A conformal image of the disc, of degree 13 and with twofold symmetry

The region is the image of |z| < 1 under f = z + 2z³/9 + 2z⁵/15 + 2z⁷/21 + 2z⁹/27 + z¹¹/33 + z¹³/39. Bound the lowest eigenvalue λ of the continuum −∇² with a hard wall.

Bounds are rounded outwards (lower ones down, upper ones up). Gaps and percentages come from the printed bounds.

Here f′ = 1 + 2z²/3 + 2z⁴/3 + 2z⁶/3 + 2z⁸/3 + z¹⁰/3 + z¹²/3. As (1 − z²)f′ = 1 − z²/3 − z¹⁰/3 − z¹⁴/3 has a positive real part, f is close-to-convex and so one-to-one (Kaplan). Pulled back to the disc, with z = r exp(iθ), the problem is −∇²ψ = λ|f′|²ψ. The area is π(1 + 4/27 + 4/45 + 4/63 + 4/81 + 1/99 + 1/117) ≤ 1.36856π, so with j = 2.4048255…, Faber–Krahn gives λ ≥ j²/1.36856 ≥ 4.225. The trial state 1 − r² gives λ ≤ 1/(1/6 + 1/135 + 2/945 + 1/1134 + 2/4455 + 1/15444 + 1/24570) ≤ 5.630. The torsion function solves −∇²w₁ = |f′|² term by term:

source | term of w₁ | ∫source×w₁/π
1 | (1 − r²)/4 | 0.141545
4r⁴/9 | (1 − r⁶)/81 | 0.011019
4r⁸/9 | (1 − r¹⁰)/225 | 0.004533
4r¹²/9 | (1 − r¹⁴)/441 | 0.002474
4r¹⁶/9 | (1 − r¹⁸)/729 | 0.001559
r²⁰/9 | (1 − r²²)/4356 | 0.000268
r²⁴/9 | (1 − r²⁶)/6084 | 0.000196
4r²/3 × cos 2θ | (r² − r⁴)/9 × cos 2θ | 0.009504
8r⁶/9 × cos 2θ | 2(r² − r⁸)/135 × cos 2θ | 0.002693
8r¹⁰/9 × cos 2θ | 2(r² − r¹²)/315 × cos 2θ | 0.001499
8r¹⁴/9 × cos 2θ | 2(r² − r¹⁶)/567 × cos 2θ | 0.000958
4r¹⁸/9 × cos 2θ | (r² − r²⁰)/891 × cos 2θ | 0.000333
2r²²/9 × cos 2θ | (r² − r²⁴)/2574 × cos 2θ | 0.000123
4r⁴/3 × cos 4θ | (r⁴ − r⁶)/15 × cos 4θ | 0.002533
8r⁸/9 × cos 4θ | 2(r⁴ − r¹⁰)/189 × cos 4θ | 0.000941
8r¹²/9 × cos 4θ | 2(r⁴ − r¹⁴)/405 × cos 4θ | 0.000602
4r¹⁶/9 × cos 4θ | (r⁴ − r¹⁸)/693 × cos 4θ | 0.000209
4r²⁰/9 × cos 4θ | (r⁴ − r²²)/1053 × cos 4θ | 0.000154
4r⁶/3 × cos 6θ | (r⁶ − r⁸)/21 × cos 6θ | 0.000940
8r¹⁰/9 × cos 6θ | 2(r⁶ − r¹²)/243 × cos 6θ | 0.000399
4r¹⁴/9 × cos 6θ | (r⁶ − r¹⁶)/495 × cos 6θ | 0.000138
4r¹⁸/9 × cos 6θ | (r⁶ − r²⁰)/819 × cos 6θ | 0.000101
4r⁸/3 × cos 8θ | (r⁸ − r¹⁰)/27 × cos 8θ | 0.000382
4r¹²/9 × cos 8θ | (r⁸ − r¹⁴)/297 × cos 8θ | 0.000088
4r¹⁶/9 × cos 8θ | (r⁸ − r¹⁸)/585 × cos 8θ | 0.000064
2r¹⁰/3 × cos 10θ | (r¹⁰ − r¹²)/66 × cos 10θ | 0.000057
4r¹⁴/9 × cos 10θ | (r¹⁰ − r¹⁶)/351 × cos 10θ | 0.000028
2r¹²/3 × cos 12θ | (r¹² − r¹⁴)/78 × cos 12θ | 0.000023

The last column adds up to m₁ ≤ 0.18337. The disc with the same torsional rigidity πm₁ has a lower level (Kohler-Jobin), so λ ≥ j²/√(8m₁) ≥ 4.7748. Iterate −∇²wₙ₊₁ = |f′|²wₙ exactly, with mₙ = ∫|f′|²wₙ/π and m₀ = area/π. Then wₙ has the energy m₂ₙ₋₁/m₂ₙ, an upper bound, and the variance m₂ₙ₋₂/m₂ₙ − (m₂ₙ₋₁/m₂ₙ)². From below, Payne–Rayner's (∫ψ)² ≥ (4π/λ)∫ψ² gives λ²ⁿ⁺¹ ≥ 4/m₂ₙ, and Temple can use λ₂ ≥ 8.45, twice Faber–Krahn's bound (Krahn–Szegő).

n | m₂ₙ₋₁ | m₂ₙ | variance | Payne–Rayner | Temple | upper | Temple's gap/upper | time so far
1 | 0.1833645 | 0.03290346 | 10.537 | 4.9538 | 1.910 | 5.573 | 66% | 10 ms
2 | 0.006135273 | 0.001154593 | 0.261 | 5.1041 | 5.230 | 5.314 | 1.6% | 70 ms
3 | 0.0002178915 | 4.115873×10⁻⁵ | 0.0265 | 5.1583 | 5.2855 | 5.29394 | 0.16% | 0.2 s

The best mixtures of the first two, three and four iterates put λ in [5.250, 5.299], [5.2901, 5.2913] and [5.291167, 5.291172]. Against the last upper bound, Faber–Krahn is 20% too low, and Kohler-Jobin 9.8%.